A donor with mass ratio 2, m = 2, odd in z: from a local energy fitted at a few configurations to a proof

An electron moves at distance r from a charge 1 fixed at the origin, and at distance ρ from the z axis. Its mass is 2 along z and 1 across, so throughout, the z terms of ∇² and of products of gradients are divided by 2. E is the lowest level with angular momentum 2 about the z axis that is odd in z. In the crystal's effective atomic units
  H = −∇²/2 + V, with V = −1/r.
A large variational calculation gives E ≈ −0.0385338 (computed), and the continuum for this symmetry starts at 0. The task is to prove a lower bound without a basis set.

The configurations are 0 ≤ ρ ≤ r. The lowest state is unique and has no nodes beyond those that its symmetry forces, so it is χ times a function of r and ρ, where χ = (x + iy)²z. As ∇²χ = 0, ∇²(χf) = χΔf, where Δf = ∇²f + 2∇χ·∇f/χ. Then
  |∇r|² = 1/2 + ρ²/(2r²), |∇ρ|² = 1, ∇r·∇ρ = ρ/r, Δr = 7/r − ρ²/(2r³), Δρ = 5/ρ.

The local energy of φ = χ exp(−S) is
  W = Hφ/φ = V + ΔS/2 − |∇S|²/2.
For any state ψ of this form, integration by parts gives ⟨ψ|H − W|ψ⟩ = ∫|∇ψ − ψ∇φ/φ|²/2 ≥ 0, so E ≥ inf W (Barta's inequality). Here S must be finite inside the region. It may have cusps, but no kink across a surface, which would add a delta function to W. It is easy to choose the coefficients that maximize the lowest W on a sample of configurations, but that proves nothing, since the optimum tends to push W down wherever it is not sampled. So minimize W numerically to find a counterexample, a simple configuration where W is lower, add it to the sample, and optimize again. The coefficients are rounded one at a time, optimizing the rest again. Rounding can lower W a little. The final bound is a round number just below inf W, and its gap to E comes from the printed numbers. Where W can diverge, the constraint is that its leading coefficient is not negative. Limits are for ε → 0⁺.

Take S = αr + βρ⁴/(5 + r)³ + γρ²/(5 + r)² + δρ²/(30 + ρ), for which
  ∂S/∂r = α − 2γρ²/(5 + r)³ − 3βρ⁴/(5 + r)⁴,
  ∂S/∂ρ = 2δρ/(30 + ρ) − δρ²/(30 + ρ)² + 2γρ/(5 + r)² + 4βρ³/(5 + r)³,
  ΔS = 7α/r − αρ²/(2r³) + 12δ/(30 + ρ) − 9δρ/(30 + ρ)² + 2δρ²/(30 + ρ)³ + 12γ/(5 + r)² − 22γρ²/(r(5 + r)³) + γρ⁴/(r³(5 + r)³) + 32βρ²/(5 + r)³ + 3γρ⁴/(r²(5 + r)⁴) + 3γρ²/(5 + r)⁴ − 45βρ⁴/(r(5 + r)⁴) + 3βρ⁶/(2r³(5 + r)⁴) + 6βρ⁶/(r²(5 + r)⁵) + 6βρ⁴/(5 + r)⁵.
The last three terms of S were picked by scanning about 45 simple ones, with constants sized from the variational wave function. That scan already optimized S over all configurations, and proved E ≥ −0.03888 with
  S = 0.351r − 0.038ρ⁴/(5 + r)³ − 0.76ρ²/(5 + r)² − 0.04ρ²/(30 + ρ).
Here the coefficients are found again from a sample, and the known optimum's gap to E sets how finely to round, and when to stop.

Begin with a sample of typical configurations, drawn at random from the variational wave function and moved to the nearest points of a coarse grid:
  r = 10, ρ = 10 (perpendicular to the axis): W ≈ −0.1 + 0.325α + 0.12346β + 0.0014815γ + 0.12344δ − (0.70711α + 0.41903β + 0.020951γ + 0.30936δ)²
  r = 15, ρ = 10 (at 42° to the axis): W ≈ −0.066667 + 0.22593α + 0.12118β + 0.0073727γ + 0.12344δ − (0.60093α + 0.16468β + 0.012712γ + 0.24268δ)² − (0.21926β + 0.021926γ + 0.19186δ)²
  r = 16, ρ = 15 (at 70° to the axis): W ≈ −0.0625 + 0.205α + 0.1033β + 0.0008303γ + 0.1025δ − (0.6854α + 0.4618β + 0.01322γ + 0.38δ)² − (0.2617β + 0.01221γ + 0.09973δ)²
  r = 10, ρ = 5 (at 30° to the axis): W ≈ −0.1 + 0.34375α + 0.094059β + 0.019537γ + 0.15364δ − (0.55902α + 0.04555β + 0.011594γ + 0.11865δ)² − (0.081144β + 0.024343γ + 0.14531δ)²
  r = 20, ρ = 15 (at 49° to the axis): W ≈ −0.05 + 0.16797α + 0.11163β + 0.0032325γ + 0.10247δ − (0.625α + 0.2754β + 0.0108γ + 0.33333δ)² − (0.32328β + 0.01796γ + 0.20787δ)²

Round 1. The best coefficients for the sample are about δ = 0.42, γ = −1.657, β = −0.154 and α = 0.1788, and the lowest W in it is then −0.03620. That is above the computed E, so W must be lower somewhere else.
A counterexample is r = ε, ρ = ε (at the origin, perpendicular to the axis), where
  εW → 13α/4 − 1.
With these coefficients that is −0.42, so W → −∞. Add it to the sample.

Round 2. The best coefficients for the sample are about δ = 0.0655, γ = −0.94, β = −0.0757 and α = 0.3077, and the lowest W in it is then −0.03741. That is above the computed E, so W must be lower somewhere else.
A counterexample is r = 0.01, ρ = 0.01 (perpendicular to the axis), where
  W ≈ −100 + 325α + 0.0000127β + 0.238γ + 0.2δ − (0.707α + 0.0000000225β + 0.000562γ + 0.000471δ)².
With these coefficients that is −0.255. Add it to the sample.

Round 3. The best coefficients for the sample are about δ = 0.0637, γ = −0.937, β = −0.0752 and α = 0.3084, and the lowest W in it is then −0.03742. That is above the computed E, so W must be lower somewhere else.
A counterexample is r = 0.1, ρ = 0.1 (perpendicular to the axis), where
  W ≈ −10 + 32.5α + 0.00117β + 0.223γ + 0.199δ − (0.707α + 0.000021β + 0.00533γ + 0.00469δ)².
With these coefficients that is −0.219. Add it to the sample.

Round 4. The best coefficients for the sample are about δ = 0.049, γ = −0.91, β = −0.0712 and α = 0.314, and the lowest W in it is then −0.03752. That is above the computed E, so W must be lower somewhere else.
A counterexample is r = 0.5, ρ = 0.5 (perpendicular to the axis), where
  W ≈ −2 + 6.5α + 0.02115β + 0.1676γ + 0.1943δ − (0.7071α + 0.00198β + 0.02125γ + 0.02299δ)².
With these coefficients that is −0.145. Add it to the sample.

Round 5. The best coefficients for the sample are about δ = 0.0053, γ = −0.824, β = −0.0593 and α = 0.3304, and the lowest W in it is then −0.03783. That is above the computed E, so W must be lower somewhere else.
A counterexample is r = 1, ρ = 1 (perpendicular to the axis), where
  W ≈ −1 + 3.25α + 0.05806β + 0.1204γ + 0.1889δ − (0.7071α + 0.01146β + 0.03274γ + 0.04488δ)².
With these coefficients that is −0.0704. Add it to the sample.

Round 6. The best coefficients for the sample are about δ = −0.017, γ = −0.753, β = −0.0542 and α = 0.34, and the lowest W in it is then −0.03809. That is above the computed E, so W must be lower somewhere else.
A counterexample is r = 2, ρ = 2 (perpendicular to the axis), where
  W ≈ −0.5 + 1.625α + 0.1198β + 0.06622γ + 0.1788δ − (0.7071α + 0.05183β + 0.04123γ + 0.08563δ)².
With these coefficients that is −0.0490. Add it to the sample.

Round 7. The best coefficients for the sample are about δ = −0.0333, γ = −0.695, β = −0.0508 and α = 0.3474, and the lowest W in it is then −0.03831. That is above the computed E, so W must be lower somewhere else.
A counterexample is r = 3, ρ = 3 (perpendicular to the axis), where
  W ≈ −0.333333 + 1.08333α + 0.15271β + 0.0388184γ + 0.169672δ − (0.707107α + 0.107205β + 0.041432γ + 0.122721δ)².
With these coefficients that is −0.04035. Add it to the sample.

Round 8. The best coefficients for the sample are about δ = −0.039, γ = −0.68, β = −0.0494 and α = 0.3502, and the lowest W in it is then −0.03840. That is above the computed E, so W must be lower somewhere else.
A counterexample is r = 10, ρ = 8 (at 53° to the axis), where
  W ≈ −0.1 + 0.334α + 0.1518β + 0.009524γ + 0.1341δ − (0.6403α + 0.2237β + 0.02014γ + 0.2353δ)² − (0.201β + 0.02356γ + 0.1248δ)².
With these coefficients that is −0.03941. Add it to the sample.

Round 9. The best coefficients for the sample are about δ = −0.027, γ = −0.93, β = −0.0426 and α = 0.3546, and the lowest W in it is then −0.03869.
A counterexample is r = 5, ρ = 0 (along the axis), where
  W = −α²/4 + 7α/10 + 3γ/50 + δ/5 − 1/5.
With these coefficients that is −0.04442. Add it to the sample.

Round 10. The best coefficients for the sample are about δ = −0.053, γ = −0.8, β = −0.0389 and α = 0.3611, and the lowest W in it is then −0.03874.
A counterexample is r = 1/ε, ρ = 0 (far away, along the axis), where
  W → δ/5 − α²/4.
With these coefficients that is −0.04320. Add it to the sample.

Round 11. The best coefficients for the sample are about δ = −0.035, γ = −0.82, β = −0.0445 and α = 0.3562, and the lowest W in it is then −0.03875.
A counterexample is r = 18, ρ = 15 (at 56° to the axis), where
  W ≈ −0.055556 + 0.1848α + 0.11497β + 0.0024414γ + 0.10247δ − (0.65085α + 0.35709β + 0.012233γ + 0.35566δ)² − (0.33317β + 0.017029γ + 0.16682δ)².
With these coefficients that is −0.03906. Add it to the sample.

Round 12. The best coefficients for the sample are about δ = −0.038, γ = −0.78, β = −0.0404 and α = 0.3524, and the lowest W in it is then −0.03879.
A counterexample is r = 15, ρ = 13 (at 60° to the axis), where
  W ≈ −0.06667 + 0.2208α + 0.1238β + 0.002812γ + 0.11δ − (0.6616α + 0.3651β + 0.01462γ + 0.3361δ)² − (0.2928β + 0.01733γ + 0.1368δ)².
With these coefficients that is −0.03889. Add it to the sample.

Round 13. The best coefficients for the sample are about δ = −0.0409, γ = −0.75, β = −0.0374 and α = 0.35014, and the lowest W in it is then −0.03883.
A counterexample is r = 13.1, ρ = 11.6 (at 62° to the axis), where
  W ≈ −0.076336 + 0.25221α + 0.13078β + 0.0032941γ + 0.11594δ − (0.66785α + 0.36003β + 0.016637γ + 0.31817δ)² − (0.259β + 0.017419γ + 0.11805δ)².
With these coefficients that is −0.03887. Add it to the sample.

Round 14. The best coefficients for the sample are about δ = −0.037, γ = −0.765, β = −0.039 and α = 0.3502, and the lowest W in it is then −0.03885.
No configuration is much lower now. With S = 0.3502r − 0.039ρ⁴/(5 + r)³ − 0.765ρ²/(5 + r)² − 0.037ρ²/(30 + ρ), the inequality W ≥ −0.03887, with its denominators cleared, was verified rigorously for all configurations by Bernstein subdivision. That proves E ≥ −0.03887, which leaves a gap of 0.00034 to the computed E. This bound is better than the −0.03888 that the scan had already proved. Without rounding, the lowest W in the sample could reach −0.03885 (computed). So no coefficients can give more than about that, and the rest of the gap needs more terms.